Seven quantum particles joined as a network of 11 bonds: bounds from springs

Seven distinguishable particles of mass 1 move in the one-dimensional continuum at zero total momentum. They are bonded along 12, 15, 16, 23, 25, 34, 36, 37, 47, 56, 67, and H = Σpᵢ²/2mᵢ + Σ_bonds v(r), with ħ = 1. Bound the ground-state energy E for v = ln r and v = r.

Bounds are rounded outwards (lower ones down, upper ones up), and the constants in their formulas in the safe direction; error margins can move even an exact value by one in its last digit. Percentages come from the printed numbers.

If the kinetic energy is at least Σap², with each p conjugate to its bond, then E is at least the sum of the lowest levels e(a) of ap² + v. The naive split divides each particle's 1/2m equally among its bonds. Any springs kr²/2 on the bonds give a split that wastes nothing: if their ground state has ⟨r²⟩ = (1/2)D on a bond, then a = kD²/2 and p = Σₗ⟨rₗ·r⟩pₗ/⟨r²⟩ (optimized Hall–Post). In the tables D, a and e are rounded down in turn, and sums count each bond of a row. For k = 1 the normal modes' z = ω² solve (z − 3)(z − 4)(z⁴ − 15z³ + 78z² − 160z + 98) = 0, and are 1.05, 3, 3.43, 4, 4.63, 5.88, so Σω = ΣD ≈ 11.19.
bonds | naive a | D | a
12, 25 | 1/6 + 1/6 = 1/3 | 1.021817 | 0.522054
15 | 1/6 + 1/6 = 1/3 | 0.999999 | 0.499999
16, 56 | 1/6 + 1/8 = 7/24 | 0.997154 | 0.497158
23 | 1/6 + 1/8 = 7/24 | 1.048907 | 0.550102
34 | 1/8 + 1/4 = 3/8 | 1.073570 | 0.576276
36 | 1/8 + 1/8 = 1/4 | 0.945261 | 0.446759
37 | 1/8 + 1/6 = 7/24 | 0.963893 | 0.464544
47 | 1/4 + 1/6 = 5/12 | 1.098857 | 0.603743
67 | 1/8 + 1/6 = 7/24 | 1.018351 | 0.518519

For v = ln r, scaling gives e(a) ≥ −0.529838 + (ln a)/2. The best springs obey k ∝ 1/D, solved by iteration (0.06 s) and rounded.
bond | naive e | e at k = 1 | tuned k | D | a | e
12 (×2) | −1.0792 | −0.8549 | 0.9 | 1.07263 | 0.51774 | −0.8590
15 | −1.0792 | −0.8765 | 0.93 | 1.03975 | 0.50270 | −0.8738
16 (×2) | −1.1460 | −0.8793 | 0.94 | 1.03148 | 0.50005 | −0.8764
23 | −1.1460 | −0.8287 | 0.88 | 1.10548 | 0.53771 | −0.8401
34 | −1.0203 | −0.8055 | 0.83 | 1.16605 | 0.56426 | −0.8160
36 | −1.2230 | −0.9328 | 1 | 0.96868 | 0.46917 | −0.9083
37 | −1.1460 | −0.9132 | 0.96 | 1.00476 | 0.48458 | −0.8921
47 | −0.9676 | −0.7822 | 0.81 | 1.20020 | 0.58339 | −0.7993
67 | −1.1460 | −0.8583 | 0.92 | 1.05747 | 0.51439 | −0.8623
Summing over bonds gives E ≥ −12.1785 (naive), −9.4656 (k = 1) and −9.4627 (tuned k). Parabolas α + 4.26 kr²/2 that touch v lie above it, so envelope theory gives Σα + (1/2)Σω ≤ −12.9429 + 5.3280 × √4.26, and E ≤ −1.9460. A Gaussian with variances sD has ⟨H⟩ ≤ 1.3320/s + 5.5 ln s − 6.6337, so E ≤ −8.9330 at s = 0.242. Write it as exp(−ρ²/4s). Any function of this hyperradius ρ sees at most −0.88800∇² + 11 ln ρ − 15.521 in 6 dimensions, the operator that reproduces those terms, so E ≤ −9.0746.
Thus −9.4627 ≤ E ≤ −9.0746. Relative to ⟨T⟩ = 5.5, the three splits fall short by 56%, 7.1% and 7.1%, and the envelope misses by 130%. Tuning the springs closes under 1% of the gap left at k = 1.

For v = r, scaling gives e(a) ≥ 1.01879 a^(1/3). The best springs obey k ∝ 1/√D, solved by iteration (0.06 s) and rounded.
bond | naive e | e at k = 1 | tuned k | D | a | e
12 (×2) | 0.7063 | 0.82033 | 0.96 | 1.042268 | 0.521434 | 0.82000
15 | 0.7063 | 0.80861 | 0.97 | 1.016657 | 0.501291 | 0.80930
16 (×2) | 0.6756 | 0.80707 | 0.97 | 1.012969 | 0.497661 | 0.80735
23 | 0.6756 | 0.83476 | 0.94 | 1.074534 | 0.542672 | 0.83099
34 | 0.7346 | 0.84780 | 0.93 | 1.108784 | 0.571671 | 0.84553
36 | 0.6417 | 0.77882 | 1 | 0.955672 | 0.456654 | 0.78453
37 | 0.6756 | 0.78903 | 0.99 | 0.979455 | 0.474869 | 0.79483
47 | 0.7609 | 0.86106 | 0.92 | 1.137718 | 0.595425 | 0.85709
67 | 0.6756 | 0.81847 | 0.96 | 1.035783 | 0.514966 | 0.81660
Summing over bonds gives E ≥ 7.6341 (naive), 8.99335 (k = 1) and 8.99357 (tuned k). Parabolas α + 1.63 kr²/2 that touch v lie above it, so envelope theory gives Σα + (1/2)Σω ≤ 3.5135 + 5.4801 × √1.63, and E ≤ 10.5101. A Gaussian with variances sD has ⟨H⟩ ≤ 1.3701/s + 8.9398 √s, so E ≤ 9.0415 at s = 0.455. Functions of its hyperradius see at most −0.91340∇² + 3.8043 ρ in 6 dimensions, so E ≤ 9.0265.
Thus 8.99357 ≤ E ≤ 9.0265. Relative to the best upper bound, the three splits fall short by 15%, 0.37% and 0.36%, and the envelope misses by 16%. Tuning the springs closes under 1% of the gap left at k = 1.